# A lower bound for every wave function made of electron pairs in fixed orbitals: 10 electrons in 8 orbitals of the molecule CC1(C)NCO1

The molecule C₄H₉NO (SMILES CC1(C)NCO1, with its heavy atoms numbered from the left). Bond lengths in Å: C2–C3 1.52; C5–O 1.41; C2–O 1.44. We keep 10 electrons in 8 localized RHF/6-31G* orbitals, and freeze the other 38. Filled in the mean field: 1 = σ(C5–O), 2 = σ(C2–O), 3 = sp(O), 4 = σ(C2–C3), 5 = p(O). Empty: 6 = σ*(C5–O), 7 = σ*(C2–O), 8 = σ*(C2–C3). Only h_pp and the Coulomb and exchange integrals are kept, as no others matter below.

H = Σ h_pq E_pq + ½ Σ (pq|rs) (E_pq E_rs − δ_qr E_ps), where E_pq = a†_p↑ a_q↑ + a†_p↓ a_q↓. It is defined by these rounded integrals, in units of 5 millihartree, with h_pq = h_qp and (pq|rs) = (qp|rs) = (rs|pq). Any others are zero.
h11 = −1136, h22 = −1179, h33 = −1153, h44 = −757, h55 = −1111, h66 = −821, h77 = −885, h88 = −572
(11|11) = 165, (11|22) = 112, (11|33) = 116, (11|44) = 51, (11|55) = 127, (11|66) = 137, (11|77) = 95, (11|88) = 52, (22|22) = 163, (22|33) = 116, (22|44) = 76, (22|55) = 127, (22|66) = 97, (22|77) = 136, (22|88) = 78, (33|33) = 177, (33|44) = 51, (33|55) = 141, (33|66) = 103, (33|77) = 101, (33|88) = 52, (44|44) = 144, (44|55) = 56, (44|66) = 47, (44|77) = 89, (44|88) = 128, (55|55) = 150, (55|66) = 108, (55|77) = 106, (55|88) = 57, (66|66) = 131, (66|77) = 83, (66|88) = 48, (77|77) = 132, (77|88) = 91, (88|88) = 124
(12|12) = 7, (13|13) = 7, (15|15) = 11, (16|16) = 35, (17|17) = 4, (23|23) = 7, (24|24) = 2, (25|25) = 11, (26|26) = 4, (27|27) = 35, (28|28) = 2, (35|35) = 19, (36|36) = 8, (37|37) = 7, (47|47) = 5, (48|48) = 30, (56|56) = 5, (57|57) = 4, (58|58) = 1, (67|67) = 3, (78|78) = 6

Proved bounds are rounded outwards, the gaps between them come from the printed numbers, and a number after “at most” is rounded up. Means, estimates and other approximate numbers below are rounded one at a time, so a list of them can miss its exact total in the last digit, and one that shows as zero may just be small.

Let E be the lowest energy of 10 electrons among states in which each of these orbitals is either empty or doubly occupied (seniority zero). They include perfect pairing, the antisymmetrized geminal power and pair coupled cluster in these orbitals, so a lower bound on E limits the expectation value of H in any of those wave functions.

## Pairs as hard-core bosons

Let b_p = a_p↓ a_p↑ and N_p = b_p†b_p, which is 0 or 1. The b of different orbitals commute, and b_p b_p† = 1 − N_p. On these states
H = Σ_p (2 h_pp + (pp|pp)) N_p + Σ_{p<q} (4 (pp|qq) − 2 K_pq) N_p N_q + Σ_{p<q} K_pq (b_p†b_q + b_q†b_p),
with K_pq = (pq|pq). Count departures from the mean-field state Φ by x_i = 1 − N_i for its filled orbitals and x_a = N_a for its empty ones. Then the first two sums are
D = −6109 + 533 x1 + 525 x2 + 499 x3 + 438 x4 + 350 x5 + 353 x6 + 360 x7 + 382 x8 + 434 x1x2 + 450 x1x3 + 204 x1x4 + 486 x1x5 − 478 x1x6 − 372 x1x7 − 208 x1x8 + 450 x2x3 + 300 x2x4 + 486 x2x5 − 380 x2x6 − 474 x2x7 − 308 x2x8 + 204 x3x4 + 526 x3x5 − 396 x3x6 − 390 x3x7 − 208 x3x8 + 224 x4x5 − 188 x4x6 − 346 x4x7 − 452 x4x8 − 422 x5x6 − 416 x5x7 − 226 x5x8 + 326 x6x7 + 192 x6x8 + 352 x7x8

## A trial state

Moving a pair from i to a raises D by some Δ. If that were the only excitation, it would have the amplitude −t, with t = K/(Δ/2 + √(Δ²/4 + K²)), and would lower the energy by K t. These are the main ones. Of the twelve excitations with a nonzero K, we keep only the ten with the largest t.

| i → a | K | Δ | t | K t |
| --- | --- | --- | --- | --- |
| 1 → 6 | 35 | 408 | 0.085 | 2.98 |
| 1 → 7 | 4 | 521 | 0.008 | 0.03 |
| 2 → 6 | 4 | 498 | 0.008 | 0.03 |
| 2 → 7 | 35 | 411 | 0.0845 | 2.96 |
| 3 → 6 | 8 | 456 | 0.018 | 0.14 |
| 3 → 7 | 7 | 469 | 0.0149 | 0.10 |
| 4 → 7 | 5 | 452 | 0.011 | 0.06 |
| 4 → 8 | 30 | 368 | 0.081 | 2.43 |
| 5 → 6 | 5 | 281 | 0.018 | 0.09 |
| 5 → 7 | 4 | 294 | 0.0136 | 0.05 |

Tuning the amplitudes numerically for the lowest energy gives
ψ = exp(−0.08 b6†b1 − 0.01 b7†b1 − 0.01 b6†b2 − 0.08 b7†b2 − 0.02 b6†b3 − 0.01 b7†b3 − 0.01 b7†b4 − 0.08 b8†b4 − 0.01 b6†b5 − 0.01 b7†b5) Φ.
Summing exactly over its 35 configurations gives ⟨x⟩ ≈ (0.006, 0.006, 0.000, 0.006, 0.000, 0.007, 0.007, 0.006). D has the mean −6101.02 and the hops −16.65, both rounded up, so E ≤ −6117.67.

## A nearly linear bound on D

The squares will need a positive multiple of each x, so first get rid of most of D's products. They are large, but they are nearly those of the square of the total charge. With y_i = −x_i and y_a = x_a, the sum Σ y is zero, so we may subtract (Σ λ_p y_p)(Σ y). That takes λ_p + λ_q from the coefficient of each y_p y_q, and λ_p from that of x_p, as x² = x. If every y_p y_q had the same coefficient, taking each λ to be half of it would remove them all. In general we tune the λ numerically for the best final bound, together with the bounds on the products that remain. That tuning allows the square of any combination of the b, or of the b†, and not only the simpler squares in the next section. Tuning the λ, with general squares and nothing rounded, reaches a lower bound of about −6118.58 (computed, not proved). With
λ = (148, 248, 148, 56, 174, 132, 242, 60),
D = −6109 + 385 x1 + 277 x2 + 351 x3 + 382 x4 + 176 x5 + 221 x6 + 118 x7 + 322 x8 + 38 x1x2 + 154 x1x3 + 164 x1x5 − 198 x1x6 + 18 x1x7 + 54 x2x3 − 4 x2x4 + 64 x2x5 + 16 x2x7 + 204 x3x5 − 116 x3x6 − 6 x4x5 − 48 x4x7 − 336 x4x8 − 116 x5x6 + 8 x5x8 − 48 x6x7 + 50 x7x8
Keep each positive product k_ia x_i x_a whose filled and empty orbitals are joined by a hop, and drop the other positive products. Bound each negative one by its own x, using x_p (1 − x_q) ≥ 0:
−198 x1x6 ≥ −198 x1, −4 x2x4 ≥ −4 x2, −116 x3x6 ≥ −116 x3, −6 x4x5 ≥ −6 x5, −48 x4x7 ≥ −48 x4, −336 x4x8 ≥ −117 x4 − 219 x8, −116 x5x6 ≥ −116 x5, −48 x6x7 ≥ −32 x6 − 16 x7
That leaves
D ≥ −6109 + 187 x1 + 273 x2 + 235 x3 + 217 x4 + 54 x5 + 189 x6 + 102 x7 + 103 x8 + 18 x1x7 + 16 x2x7 + 8 x5x8

## Squares that vanish to first order

To first order in its amplitudes, a state like ψ is annihilated by B_i = b_i† + Σ_a t_ia b_a† and by B_a = b_a + Σ_i t_ia b_i. Subtract Σ z_p B_p†B_p from H. Subtract the square of b_i†b_a + t_ia too, with the weight k_ia, which uses up a kept product and costs k_ia t_ia². That removes the hop between i and a exactly if t_ia = K_ia/(z_i + z_a + k_ia). The squares of the B also contain z_p x_p + r_p (1 − x_p), where r_p = Σ_q z_q t_pq², which we round up, and the r are what lowers the bound. A hop c between two filled or two empty orbitals becomes a square when |c| (x_p + x_q) is added, so that is taken from the x too. The z should be as large as all this allows. Subtracting μ Σ y trades the filled orbitals' coefficients against the empty ones'. The numerically tuned value μ = 42 leaves room for
z = (206.3, 289.2, 244.6, 257.5, 55.7, 146.8, 55.2, 57.8)
B1 = b1† + (35/353.1) b6† + (4/279.5) b7†
B2 = b2† + (4/436) b6† + (35/360.4) b7† + (2/347) b8†
B3 = b3† + (8/391.4) b6† + (7/299.8) b7†
B4 = b4† + (5/312.7) b7† + (30/315.3) b8†
B5 = b5† + (5/202.5) b6† + (4/110.9) b7† + (1/121.5) b8†
B6 = b6 + (35/353.1) b1 + (4/436) b2 + (8/391.4) b3 + (5/202.5) b5
B7 = b7 + (4/279.5) b1 + (35/360.4) b2 + (7/299.8) b3 + (5/312.7) b4 + (4/110.9) b5
B8 = b8 + (2/347) b2 + (30/315.3) b4 + (1/121.5) b5

The squares' cross terms also change the hops between two filled or two empty orbitals, to c = K_pq − Σ_s z_s t_ps t_qs. The table below adds up their unrounded sizes for each orbital, and rounds up. The c are about
6.79 for 1–2, 6.68 for 1–3, −0.01 for 1–4, 10.61 for 1–5, 6.85 for 2–3, 1.88 for 2–4, 10.77 for 2–5, −0.02 for 3–4, 18.88 for 3–5, −0.08 for 4–5, 2.28 for 6–7, −0.03 for 6–8, 5.43 for 7–8

| orbital | coefficient of x, with μ | z | r | sizes of its leftover hops | what is left |
| --- | --- | --- | --- | --- | --- |
| 1 | 229 | 206.3 | 1.454 | 24.1 | 0.054 |
| 2 | 315 | 289.2 | 0.535 | 26.3 | 0.035 |
| 3 | 277 | 244.6 | 0.092 | 32.44 | 0.052 |
| 4 | 259 | 257.5 | 0.538 | 2 | 0.038 |
| 5 | 96 | 55.7 | 0.166 | 40.34 | 0.126 |
| 6 | 147 | 146.8 | 2.188 | 2.31 | 0.078 |
| 7 | 60 | 55.2 | 3.042 | 7.72 | 0.122 |
| 8 | 61 | 57.8 | 2.345 | 5.46 | 0.085 |

No leftover is negative. The terms k t² add up to at most 0.156. Hence E ≥ −6109 − 1.454 − 0.535 − 0.092 − 0.538 − 0.166 − 2.188 − 3.042 − 2.345 − 0.156 = −6119.516.

The lower bound is at most 1.85 below the upper bound. Evaluating each nonnegative part in ψ shows where that slack lies.

| part | slack |
| --- | --- |
| the squares for the filled orbitals | 0.34 |
| the squares for the empty orbitals | 0.18 |
| the squares for the leftover hops | 0.59 |
| the squares of the b_i†b_a + t | 0.01 |
| the products that were dropped or bounded | 0.72 |
| the leftover terms in x, and rounding | 0.01 |

## Putting the other hops to work

A hop K between two filled or two empty orbitals was paid for by the plain square of b_p + b_q or its adjoint, which doesn't vanish on ψ. Use the square of B_p + B_q instead. It pays for part of the main hops as well, and should win back up to about K Σ_s (t_ps + t_qs)².

| hop | K | estimated gain |
| --- | --- | --- |
| 1–2 | 7 | 0.17 |
| 1–3 | 7 | 0.11 |
| 1–5 | 11 | 0.20 |
| 2–3 | 7 | 0.11 |
| 2–4 | 2 | 0.05 |
| 2–5 | 11 | 0.21 |
| 3–5 | 19 | 0.11 |
| 6–7 | 3 | 0.09 |
| 7–8 | 6 | 0.15 |

Do this for 1–2, 1–3, 1–5, 2–3, 2–4, 2–5, 3–5, 6–7 and 7–8. So subtract Σ Z_pq B_p†B_q, where the matrix Z has z on its diagonal and these K off it, and is positive definite. The amplitudes must now solve Σ_j Z_ij t_ja + Σ_b t_ib Z_ba + k_ia t_ia = K_ia, and r_p = Σ t_pq Z_qs t_sp. With μ = 25, take
z = (212.6, 297.9, 259.5, 242.4, 78.5, 165.3, 78.5, 79.6)
B1 = b1† + 0.0917 b6† + 0.0091 b7† − 0.0004 b8†
B2 = b2† + 0.0061 b6† + 0.0881 b7† + 0.0033 b8†
B3 = b3† + 0.0164 b6† + 0.0177 b7† − 0.0007 b8†
B4 = b4† − 0.0001 b6† + 0.0133 b7† + 0.0929 b8†
B5 = b5† + 0.0146 b6† + 0.016 b7† + 0.0053 b8†
B6 = b6 + 0.0917 b1 + 0.0061 b2 + 0.0164 b3 − 0.0001 b4 + 0.0146 b5
B7 = b7 + 0.0091 b1 + 0.0881 b2 + 0.0177 b3 + 0.0133 b4 + 0.016 b5
B8 = b8 − 0.0004 b1 + 0.0033 b2 − 0.0007 b3 + 0.0929 b4 + 0.0053 b5

The squares' cross terms also change the hops between two filled or two empty orbitals, to c = K_pq − Z_pq − Σ t_ps Z_su t_uq. The table below adds up their unrounded sizes for each orbital, and rounds up. The c are about
−0.18 for 1–2, −0.27 for 1–3, −0.01 for 1–4, −0.24 for 1–5, −0.14 for 2–3, −0.17 for 2–4, −0.13 for 2–5, −0.02 for 3–4, −0.06 for 3–5, −0.07 for 4–5, −0.55 for 6–7, −0.01 for 6–8, −0.41 for 7–8

| orbital | coefficient of x, with μ | z | r | sizes of its leftover hops | what is left |
| --- | --- | --- | --- | --- | --- |
| 1 | 212 | 212.6 | 1.402 | 0.7 | 0.102 |
| 2 | 298 | 297.9 | 0.624 | 0.63 | 0.094 |
| 3 | 260 | 259.5 | 0.071 | 0.5 | 0.071 |
| 4 | 242 | 242.4 | 0.716 | 0.27 | 0.046 |
| 5 | 79 | 78.5 | 0.06 | 0.51 | 0.05 |
| 6 | 164 | 165.3 | 1.957 | 0.57 | 0.087 |
| 7 | 77 | 78.5 | 2.56 | 0.97 | 0.09 |
| 8 | 78 | 79.6 | 2.099 | 0.43 | 0.069 |

No leftover is negative. Rounding the amplitudes leaves hops between filled and empty orbitals whose sizes add up to at most 0.107. The terms k t² add up to at most 0.126. Hence E ≥ −6109 − 1.402 − 0.624 − 0.071 − 0.716 − 0.06 − 1.957 − 2.56 − 2.099 − 0.107 − 0.126 = −6118.722.

The lower bound is at most 1.06 below the upper bound. Evaluating each nonnegative part in ψ shows where that slack lies.

| part | slack |
| --- | --- |
| the squares for the filled orbitals | 0.13 |
| the squares for the empty orbitals | 0.07 |
| the squares for the leftover hops | 0.02 |
| the squares of the b_i†b_a + t | 0.00 |
| the products that were dropped or bounded | 0.72 |
| the leftover terms in x, and rounding | 0.11 |
| rounding of the total and of the rows above | 0.01 |

## Testing a natural-orbital functional

Piris's functional PNOF7 prescribes the means of x_p x_q and b_p†b_q directly, without a wave function. Pair the orbitals as 1–6, 2–7 and 4–8, and let φ_p = √(⟨x_p⟩(1 − ⟨x_p⟩)). The two orbitals of a pair are excited together, with ⟨b_i†b_a⟩ = −φ_i. Orbitals of different pairs are excited independently, and yet have ⟨b_p†b_q⟩ = −φ_p φ_q. With ⟨x⟩ = 0.008, 0.008 and 0.007 for the pairs, which is near its minimum, and 0 for any other orbital, its energy is about −6117.85. That is above the proved bound, so this test doesn't rule these means out.

## Result

So, rounding outwards, −6118.73 ≤ E ≤ −6117.67 is proved for this Hamiltonian. The window is 1.06 wide (about 5.3 millihartree), against the 8.67 by which the upper bound lies below the mean-field determinant. Diagonalizing in floating point gives E ≈ −6117.73, which isn't part of the proof.

# The same method for the out-of-plane π electrons of phenylacetylene

Phenylacetylene (C₈H₆, SMILES C#Cc1ccccc1, with its heavy atoms numbered from the left). Bond lengths in Å: C1–C2 1.20; C3–C4, C5–C6, C6–C7, C3–C8 1.39; C4–C5, C7–C8 1.38. We keep 8 electrons in 8 localized RHF/6-31G orbitals, and freeze the other 46. Filled in the mean field: 1 = π(C4–C3–C8), 2 = π(C4–C5–C6), 3 = π(C6–C7–C8), 4 = π(C1–C2). Empty: 5 = π*(C3–C4–C5), 6 = π*(C3–C8–C7), 7 = π*(C5–C6–C7), 8 = π*(C1–C2). Only h_pp and the Coulomb and exchange integrals are kept, as no others matter below.

H = Σ h_pq E_pq + ½ Σ (pq|rs) (E_pq E_rs − δ_qr E_ps), where E_pq = a†_p↑ a_q↑ + a†_p↓ a_q↓. It is defined by these rounded integrals, in units of 5 millihartree, with h_pq = h_qp and (pq|rs) = (qp|rs) = (rs|pq). Any others are zero.
h11 = −438, h22 = −403, h33 = −403, h44 = −366, h55 = −353, h66 = −353, h77 = −331, h88 = −296
(11|11) = 78, (11|22) = 51, (11|33) = 51, (11|44) = 43, (11|55) = 68, (11|66) = 68, (11|77) = 47, (11|88) = 47, (22|22) = 78, (22|33) = 51, (22|44) = 27, (22|55) = 70, (22|66) = 47, (22|77) = 69, (22|88) = 28, (33|33) = 78, (33|44) = 27, (33|55) = 47, (33|66) = 70, (33|77) = 69, (33|88) = 28, (44|44) = 94, (44|55) = 36, (44|66) = 36, (44|77) = 25, (44|88) = 96, (55|55) = 87, (55|66) = 53, (55|77) = 54, (55|88) = 39, (66|66) = 87, (66|77) = 54, (66|88) = 39, (77|77) = 87, (77|88) = 26, (88|88) = 102
(12|12) = 6, (13|13) = 6, (14|14) = 1, (15|15) = 13, (16|16) = 13, (17|17) = 5, (18|18) = 3, (23|23) = 6, (25|25) = 14, (26|26) = 5, (27|27) = 13, (35|35) = 5, (36|36) = 14, (37|37) = 13, (45|45) = 1, (46|46) = 1, (47|47) = 1, (48|48) = 27, (56|56) = 7, (57|57) = 7, (58|58) = 1, (67|67) = 7, (68|68) = 1

Let E be the lowest energy of 8 electrons among states in which each of these orbitals is either empty or doubly occupied (seniority zero).

## Pairs as hard-core bosons

On these states
H = Σ_p (2 h_pp + (pp|pp)) N_p + Σ_{p<q} (4 (pp|qq) − 2 K_pq) N_p N_q + Σ_{p<q} K_pq (b_p†b_q + b_q†b_p),
with K_pq = (pq|pq). Count departures from the mean-field state Φ by x_i = 1 − N_i for its filled orbitals and x_a = N_a for its empty ones. Then the first two sums are
D = −1930 + 244 x1 + 236 x2 + 236 x3 + 252 x4 + 199 x5 + 199 x6 + 201 x7 + 246 x8 + 192 x1x2 + 192 x1x3 + 170 x1x4 − 246 x1x5 − 246 x1x6 − 178 x1x7 − 182 x1x8 + 192 x2x3 + 108 x2x4 − 252 x2x5 − 178 x2x6 − 250 x2x7 − 112 x2x8 + 108 x3x4 − 178 x3x5 − 252 x3x6 − 250 x3x7 − 112 x3x8 − 142 x4x5 − 142 x4x6 − 98 x4x7 − 330 x4x8 + 198 x5x6 + 202 x5x7 + 154 x5x8 + 202 x6x7 + 154 x6x8 + 104 x7x8

## A trial state

Of the 14 excitations with a nonzero K, we keep only the ten with the largest t.

| i → a | K | Δ | t | K t |
| --- | --- | --- | --- | --- |
| 1 → 5 | 13 | 197 | 0.0657 | 0.85 |
| 1 → 6 | 13 | 197 | 0.0657 | 0.85 |
| 1 → 7 | 5 | 267 | 0.0187 | 0.09 |
| 2 → 5 | 14 | 183 | 0.076 | 1.06 |
| 2 → 6 | 5 | 257 | 0.019 | 0.10 |
| 2 → 7 | 13 | 187 | 0.069 | 0.90 |
| 3 → 5 | 5 | 257 | 0.019 | 0.10 |
| 3 → 6 | 14 | 183 | 0.076 | 1.06 |
| 3 → 7 | 13 | 187 | 0.069 | 0.90 |
| 4 → 8 | 27 | 168 | 0.1568 | 4.23 |

Tuning the amplitudes numerically for the lowest energy gives
ψ = exp(−0.06 b5†b1 − 0.06 b6†b1 − 0.01 b7†b1 − 0.07 b5†b2 − 0.01 b6†b2 − 0.06 b7†b2 − 0.01 b5†b3 − 0.07 b6†b3 − 0.06 b7†b3 − 0.16 b8†b4) Φ.
Summing exactly over its 40 configurations gives ⟨x⟩ ≈ (0.007, 0.009, 0.009, 0.025, 0.009, 0.009, 0.007, 0.025). D has the mean −1921.215 and the hops −18.387, both rounded up, so E ≤ −1939.60.

## A nearly linear bound on D

With y_i = −x_i and y_a = x_a, the sum Σ y is zero, so we may subtract (Σ λ_p y_p)(Σ y). Tuning the λ, with general squares and nothing rounded, reaches a lower bound of about −1943.23 (computed, not proved). With
λ = (123, 89, 89, 19, 123, 123, 79, 31),
D = −1930 + 121 x1 + 147 x2 + 147 x3 + 233 x4 + 76 x5 + 76 x6 + 122 x7 + 215 x8 − 20 x1x2 − 20 x1x3 + 28 x1x4 + 24 x1x7 − 28 x1x8 + 14 x2x3 − 40 x2x5 + 34 x2x6 − 82 x2x7 + 8 x2x8 + 34 x3x5 − 40 x3x6 − 82 x3x7 + 8 x3x8 − 280 x4x8 − 48 x5x6 − 6 x7x8
Keep each positive product k_ia x_i x_a whose filled and empty orbitals are joined by a hop, and drop the other positive products. Bound each negative one by its own x, using x_p (1 − x_q) ≥ 0:
−20 x1x2 ≥ −9 x1 − 11 x2, −20 x1x3 ≥ −9 x1 − 11 x3, −28 x1x8 ≥ −28 x1, −40 x2x5 ≥ −19 x2 − 21 x5, −82 x2x7 ≥ −36 x2 − 46 x7, −40 x3x6 ≥ −19 x3 − 21 x6, −82 x3x7 ≥ −36 x3 − 46 x7, −280 x4x8 ≥ −159 x4 − 121 x8, −48 x5x6 ≥ −24 x5 − 24 x6, −6 x7x8 ≥ −6 x7
That leaves
D ≥ −1930 + 75 x1 + 81 x2 + 81 x3 + 74 x4 + 31 x5 + 31 x6 + 24 x7 + 94 x8 + 24 x1x7 + 34 x2x6 + 34 x3x5

## Squares that vanish to first order

Subtract Σ z_p B_p†B_p from H. Subtract the square of b_i†b_a + t_ia too, with the weight k_ia, which uses up a kept product and costs k_ia t_ia². That removes the hop between i and a exactly if t_ia = K_ia/(z_i + z_a + k_ia). The numerically tuned value μ = −26 leaves room for
z = (41.7, 47.7, 47.7, 50.2, 47.1, 47.1, 41.1, 119.5)
B1 = b1† + (13/88.8) b5† + (13/88.8) b6† + (5/106.8) b7† + (3/161.2) b8†
B2 = b2† + (14/94.8) b5† + (5/128.8) b6† + (13/88.8) b7†
B3 = b3† + (5/128.8) b5† + (14/94.8) b6† + (13/88.8) b7†
B4 = b4† + (1/97.3) b5† + (1/97.3) b6† + (1/91.3) b7† + (27/169.7) b8†
B5 = b5 + (13/88.8) b1 + (14/94.8) b2 + (5/128.8) b3 + (1/97.3) b4
B6 = b6 + (13/88.8) b1 + (5/128.8) b2 + (14/94.8) b3 + (1/97.3) b4
B7 = b7 + (5/106.8) b1 + (13/88.8) b2 + (13/88.8) b3 + (1/91.3) b4
B8 = b8 + (3/161.2) b1 + (27/169.7) b4

The squares' cross terms also change the hops between two filled or two empty orbitals, to c = K_pq − Σ_s z_s t_ps t_qs. The table below adds up their unrounded sizes for each orbital, and rounds up. The c are about
4.43 for 1–2, 4.43 for 1–3, 0.48 for 1–4, 4.58 for 2–3, −0.16 for 2–4, −0.16 for 3–4, 5.55 for 5–6, 5.41 for 5–7, 0.80 for 5–8, 5.41 for 6–7, 0.80 for 6–8, −0.12 for 7–8

| orbital | coefficient of x, with μ | z | r | sizes of its leftover hops | what is left |
| --- | --- | --- | --- | --- | --- |
| 1 | 49 | 41.7 | 2.151 | 9.35 | 0.101 |
| 2 | 55 | 47.7 | 1.98 | 9.17 | 0.11 |
| 3 | 55 | 47.7 | 1.98 | 9.17 | 0.11 |
| 4 | 48 | 50.2 | 3.04 | 0.8 | 0.04 |
| 5 | 57 | 47.1 | 2.012 | 11.77 | 0.142 |
| 6 | 57 | 47.1 | 2.012 | 11.77 | 0.142 |
| 7 | 50 | 41.1 | 2.143 | 10.94 | 0.103 |
| 8 | 120 | 119.5 | 1.286 | 1.74 | 0.046 |

No leftover is negative. The terms k t² add up to at most 0.156. Hence E ≥ −1930 − 2.151 − 1.98 − 1.98 − 3.04 − 2.012 − 2.012 − 2.143 − 1.286 − 0.156 = −1946.76.

The lower bound is at most 7.16 below the upper bound.

| part | slack |
| --- | --- |
| the squares for the filled orbitals | 2.11 |
| the squares for the empty orbitals | 2.11 |
| the squares for the leftover hops | 0.88 |
| the squares of the b_i†b_a + t | 0.09 |
| the products that were dropped or bounded | 1.95 |
| the leftover terms in x, and rounding | 0.02 |

## Putting the other hops to work

A hop K between two filled or two empty orbitals was paid for by the plain square of b_p + b_q or its adjoint, which doesn't vanish on ψ. Use the square of B_p + B_q instead.

| hop | K | estimated gain |
| --- | --- | --- |
| 1–2 | 6 | 0.95 |
| 1–3 | 6 | 0.95 |
| 1–4 | 1 | 0.08 |
| 2–3 | 6 | 0.93 |
| 5–6 | 7 | 1.09 |
| 5–7 | 7 | 1.11 |
| 5–8 | 1 | 0.08 |
| 6–7 | 7 | 1.11 |
| 6–8 | 1 | 0.08 |

Do this for 1–2, 1–3, 1–4, 2–3, 5–6, 5–7, 5–8, 6–7 and 6–8. So subtract Σ Z_pq B_p†B_q, where the matrix Z has z on its diagonal and these K off it, and is positive definite. The amplitudes must now solve Σ_j Z_ij t_ja + Σ_b t_ib Z_ba + k_ia t_ia = K_ia, and r_p = Σ t_pq Z_qs t_sp. With μ = −26, take
z = (47.8, 54.1, 54.1, 50.3, 56.1, 56.1, 49.2, 120.8)
B1 = b1† + 0.109 b5† + 0.109 b6† + 0.0177 b7† + 0.0157 b8†
B2 = b2† + 0.1124 b5† + 0.0147 b6† + 0.1098 b7† − 0.0012 b8†
B3 = b3† + 0.0147 b5† + 0.1124 b6† + 0.1098 b7† − 0.0012 b8†
B4 = b4† + 0.0059 b5† + 0.0059 b6† + 0.009 b7† + 0.1576 b8†
B5 = b5 + 0.109 b1 + 0.1124 b2 + 0.0147 b3 + 0.0059 b4
B6 = b6 + 0.109 b1 + 0.0147 b2 + 0.1124 b3 + 0.0059 b4
B7 = b7 + 0.0177 b1 + 0.1098 b2 + 0.1098 b3 + 0.009 b4
B8 = b8 + 0.0157 b1 − 0.0012 b2 − 0.0012 b3 + 0.1576 b4

The squares' cross terms also change the hops between two filled or two empty orbitals, to c = K_pq − Z_pq − Σ t_ps Z_su t_uq. The table below adds up their unrounded sizes for each orbital, and rounds up. The c are about
−1.15 for 1–2, −1.15 for 1–3, −0.44 for 1–4, −1.06 for 2–3, −0.11 for 2–4, −0.11 for 3–4, −0.99 for 5–6, −1.09 for 5–7, −0.15 for 5–8, −1.09 for 6–7, −0.15 for 6–8, −0.09 for 7–8

| orbital | coefficient of x, with μ | z | r | sizes of its leftover hops | what is left |
| --- | --- | --- | --- | --- | --- |
| 1 | 49 | 47.8 | 1.606 | 2.75 | 0.056 |
| 2 | 55 | 54.1 | 1.533 | 2.33 | 0.103 |
| 3 | 55 | 54.1 | 1.533 | 2.33 | 0.103 |
| 4 | 48 | 50.3 | 3.014 | 0.66 | 0.054 |
| 5 | 57 | 56.1 | 1.453 | 2.24 | 0.113 |
| 6 | 57 | 56.1 | 1.453 | 2.24 | 0.113 |
| 7 | 50 | 49.2 | 1.516 | 2.28 | 0.036 |
| 8 | 120 | 120.8 | 1.266 | 0.39 | 0.076 |

No leftover is negative. Rounding the amplitudes leaves hops between filled and empty orbitals whose sizes add up to at most 0.057. The terms k t² add up to at most 0.023. Hence E ≥ −1930 − 1.606 − 1.533 − 1.533 − 3.014 − 1.453 − 1.453 − 1.516 − 1.266 − 0.057 − 0.023 = −1943.454.

The lower bound is at most 3.86 below the upper bound.

| part | slack |
| --- | --- |
| the squares for the filled orbitals | 0.84 |
| the squares for the empty orbitals | 0.91 |
| the squares for the leftover hops | 0.07 |
| the squares of the b_i†b_a + t | 0.01 |
| the products that were dropped or bounded | 1.95 |
| the leftover terms in x, and rounding | 0.07 |
| rounding of the total and of the rows above | 0.01 |

## Testing a natural-orbital functional

Piris's functional PNOF7 prescribes the means of x_p x_q and b_p†b_q directly, without a wave function. Pair the orbitals as 2–5, 3–6 and 4–8, and let φ_p = √(⟨x_p⟩(1 − ⟨x_p⟩)). With ⟨x⟩ = 0.008, 0.008 and 0.025 for the pairs, which is near its minimum, and 0 for any other orbital, its energy is about −1936.76. That is above the proved bound, so this test doesn't rule these means out. We paired only orbitals whose t in the first table is over 0.05, and more pairs could lower that energy.

## Result

So, rounding outwards, −1943.46 ≤ E ≤ −1939.60 is proved for this Hamiltonian. The window is 3.86 wide (about 19 millihartree), against the 9.6 by which the upper bound lies below the mean-field determinant. Diagonalizing in floating point gives E ≈ −1939.65, which isn't part of the proof.